Forces and potentials from energy bounds for ¹A₁, ³B₂ and ¹B₂ in Li₂H⁵⁺ (isosceles triangle with apex angle 45°, R = 1 bohr)

Two electrons move in the continuum around fixed nuclei: Li(1) and Li(2) are each a distance R from H, at an angle of 45°, where R = 1. In atomic units Ĥ = h₁ + h₂ + 1/r₁₂, with h = −∇²/2 − 3/r_Li(1) − 1/r_H − 3/r_Li(2). Energies omit the nuclear repulsion, 9/0.7654 + 2·3/1 ≈ 17.759. The point group is C2v, with Li(1) at (0, 0.38, −0.13), H at (0, 0, 0.79) and Li(2) at (0, −0.38, −0.13). In each of the sectors ¹A₁ (totally symmetric), ³B₂ (transforming like y) and ¹B₂, the levels are E₀ ≤ E₁ ≤ …, with each multiplet counted once. What does an enclosure of E₀ prove about the exact state?

Bounds are rounded outwards (lower ones and ρ down, upper ones up), and the factor 2λ + 2c − s is rounded up. Relative widths come from the printed numbers.

Certified lower bounds on the levels of h include −10.368 (1a₁), −7.101 (1b₂), −5.125 (2a₁), −2.948 (2b₂) and −2.700 (3b₂). Their sums bound the levels of Ĥ, as the repulsion is positive. Bazley's projection, 1/r₁₂ ≥ (Q r₁₂ Q)⁻¹ with Q spanned by the pairs of 23 orbitals, restores part of it:

sector | some low configurations without repulsion | Bazley's E₀ ≥ | Bazley's E₁ ≥
¹A₁ | (1a₁)² −20.736, 1a₁ 2a₁ −15.493, (1b₂)² −14.202 | −19.088 | −14.366
³B₂ | 1a₁ 1b₂ −17.469, 1a₁ 2b₂ −13.316, 1a₁ 3b₂ −13.068 | −16.367 | −12.670
¹B₂ | 1a₁ 1b₂ −17.469, 1a₁ 2b₂ −13.316, 1a₁ 3b₂ −13.068 | −15.696 | −12.625

A normalized ψ of K correlated Gaussians has λ = ⟨Ĥ⟩ and r = (Ĥ − λ)ψ. Even with half its kinetic energy, h is certified to stay above −15. So with T the electrons' kinetic energy and any s > 0, Ĥ + c ≥ (T + s)/2 for c = 30 + s/2. Given ρ ≤ E₁ and μ ≥ ⟨r|(Ĥ + c)⁻¹|r⟩, the weighted Temple inequality bounds λ − E₀ by ε = μ(ρ + c)/(ρ − λ). Where Bazley's bound on E₀ is closer, ε is the distance to that. The part χ of ψ orthogonal to the exact state lies above ρ and has ⟨χ|Ĥ − E₀|χ⟩ ≤ ε, so ‖χ‖² ≤ b = ε/(ρ − λ) and ⟨χ|T|χ⟩ ≤ τ = 2ε + (2λ + 2c − s)b. By hydrogen's inequality ⟨χ|1/r|χ⟩ ≤ ‖χ‖‖∇χ‖, its 1/r₁₂ is at most √(bτ), and its Σ1/r over both electrons twice that. For an operator A ≥ 0, √⟨A⟩ obeys the triangle inequality, so the exact mean lies between the two values (√⟨ψ|A|ψ⟩ ± √⟨χ|A|χ⟩)², once the larger is divided by 1 − b. Each step is rounded outwards, with μ covering the rounding of λ, and each ± has one more unit in its last digit for the rounding of the root before it.

¹A₁ has ρ = −14.366, s = 5 and c = 32.5. Some smaller bases give:

K | λ | μ | ε | b | τ | √(T in ψ) ± √τ | exact T
32 | −18.98648 | 0.00120 | 0.00471 | 0.00102 | 0.0319 | 3.018 ± 0.180 | [8.0, 10.3]
64 | −18.986889 | 0.000116 | 0.000456 | 9.87×10⁻⁵ | 0.00309 | 3.0180 ± 0.0557 | [8.77, 9.45]
128 | −18.9869262 | 1.41×10⁻⁵ | 0.0000554 | 1.20×10⁻⁵ | 0.000376 | 3.0180 ± 0.0195 | [8.99, 9.23]

At K = 256 (91 s), λ = −18.98693053 and μ = 1.93×10⁻⁶. Rounding up, ε = 0.00000758, b = 0.00000758/4.62093053 = 1.65×10⁻⁶, τ = 2·0.00000758 + 22.03·1.65×10⁻⁶ = 5.16×10⁻⁵ and √(bτ) = 9.23×10⁻⁶.

A | mean in ψ | its root ± √(bound in χ) | exact mean | relative width
T | 9.108608 | 3.01805 ± 0.00720 | [9.065, 9.153] | 0.97%
1/r₁₂ | 1.648108 | 1.28379 ± 0.00305 | [1.640, 1.656] | 0.97%
Σ1/r_Li(1) | 4.597214 | 2.14411 ± 0.00431 | [4.578, 4.616] | 0.83%
Σ1/r_H | 2.160363 | 1.46982 ± 0.00431 | [2.147, 2.174] | 1.2%

³B₂ has ρ = −12.67, s = 5 and c = 32.5. Some smaller bases give:

K | λ | μ | ε | b | τ | √(T in ψ) ± √τ | exact T
32 | −16.34320 | 0.00110 | 0.00594 | 0.00162 | 0.0562 | 3.409 ± 0.239 | [10.0, 13.4]
64 | −16.343596 | 0.000107 | 0.000578 | 0.000158 | 0.00548 | 3.4087 ± 0.0742 | [11.1, 12.2]
128 | −16.3436320 | 1.36×10⁻⁵ | 0.0000735 | 2.01×10⁻⁵ | 0.000697 | 3.4087 ± 0.0266 | [11.43, 11.81]

At K = 256 (88 s), λ = −16.3436361 and μ = 2.67×10⁻⁶. Rounding up, ε = 0.0000145, b = 0.0000145/3.6736361 = 3.95×10⁻⁶, τ = 2·0.0000145 + 27.32·3.95×10⁻⁶ = 0.000137 and √(bτ) = 2.33×10⁻⁵.

A | mean in ψ | its root ± √(bound in χ) | exact mean | relative width
T | 11.61903 | 3.4087 ± 0.0119 | [11.53, 11.71] | 1.5%
1/r₁₂ | 1.100157 | 1.04888 ± 0.00484 | [1.090, 1.111] | 1.9%
Σ1/r_Li(1) | 4.507476 | 2.12308 ± 0.00684 | [4.478, 4.537] | 1.3%
Σ1/r_H | 2.017970 | 1.42055 ± 0.00684 | [1.998, 2.038] | 2.0%

¹B₂ has ρ = −12.625, s = 5 and c = 32.5. Some smaller bases give:

K | λ | μ | ε | b | τ | √(T in ψ) ± √τ | exact T
32 | −15.5346 | 0.00216 | 0.0148 | 0.00509 | 0.177 | 3.229 ± 0.422 | [7.8, 13.4]
64 | −15.53546 | 0.000239 | 0.00164 | 0.000564 | 0.0196 | 3.229 ± 0.141 | [9.5, 11.4]
128 | −15.535548 | 3.16×10⁻⁵ | 0.000216 | 7.43×10⁻⁵ | 0.00259 | 3.2290 ± 0.0510 | [10.09, 10.76]

At K = 256 (84 s), λ = −15.5355576 and μ = 4.65×10⁻⁶. Rounding up, ε = 0.0000318, b = 0.0000318/2.9105576 = 1.10×10⁻⁵, τ = 2·0.0000318 + 28.93·1.10×10⁻⁵ = 0.000382 and √(bτ) = 6.49×10⁻⁵.

A | mean in ψ | its root ± √(bound in χ) | exact mean | relative width
T | 10.42630 | 3.2290 ± 0.0197 | [10.29, 10.56] | 2.6%
1/r₁₂ | 1.783479 | 1.33547 ± 0.00807 | [1.761, 1.806] | 2.5%
Σ1/r_Li(1) | 4.28715 | 2.0705 ± 0.0115 | [4.239, 4.335] | 2.2%
Σ1/r_H | 2.02245 | 1.4221 ± 0.0115 | [1.989, 2.056] | 3.3%

The total energy E is E₀ ∈ [λ − ε, λ] plus the centres' own [17.7590, 17.7591]. The virial theorem gives the force on a uniform stretch, −R dE/dR = E + ⟨T⟩:

state | E | E + ⟨T⟩ | dE/dR | the frame tends to
¹A₁ | [−1.2280, −1.2278] | [7.8370, 7.9252] | [−7.926, −7.837] | expand
³B₂ | [1.4153, 1.4155] | [12.9453, 13.1255] | [−13.13, −12.94] | expand
¹B₂ | [2.2234, 2.2236] | [12.5134, 12.7836] | [−12.79, −12.51] | expand

The exact means are ordered (with overlapping ones in braces) as follows.
T: ¹A₁ < ¹B₂ < ³B₂
1/r₁₂: ³B₂ < ¹A₁ < ¹B₂
Σ1/r_Li(1): ¹B₂ < ³B₂ < ¹A₁
Σ1/r_H: {¹B₂, ³B₂} < ¹A₁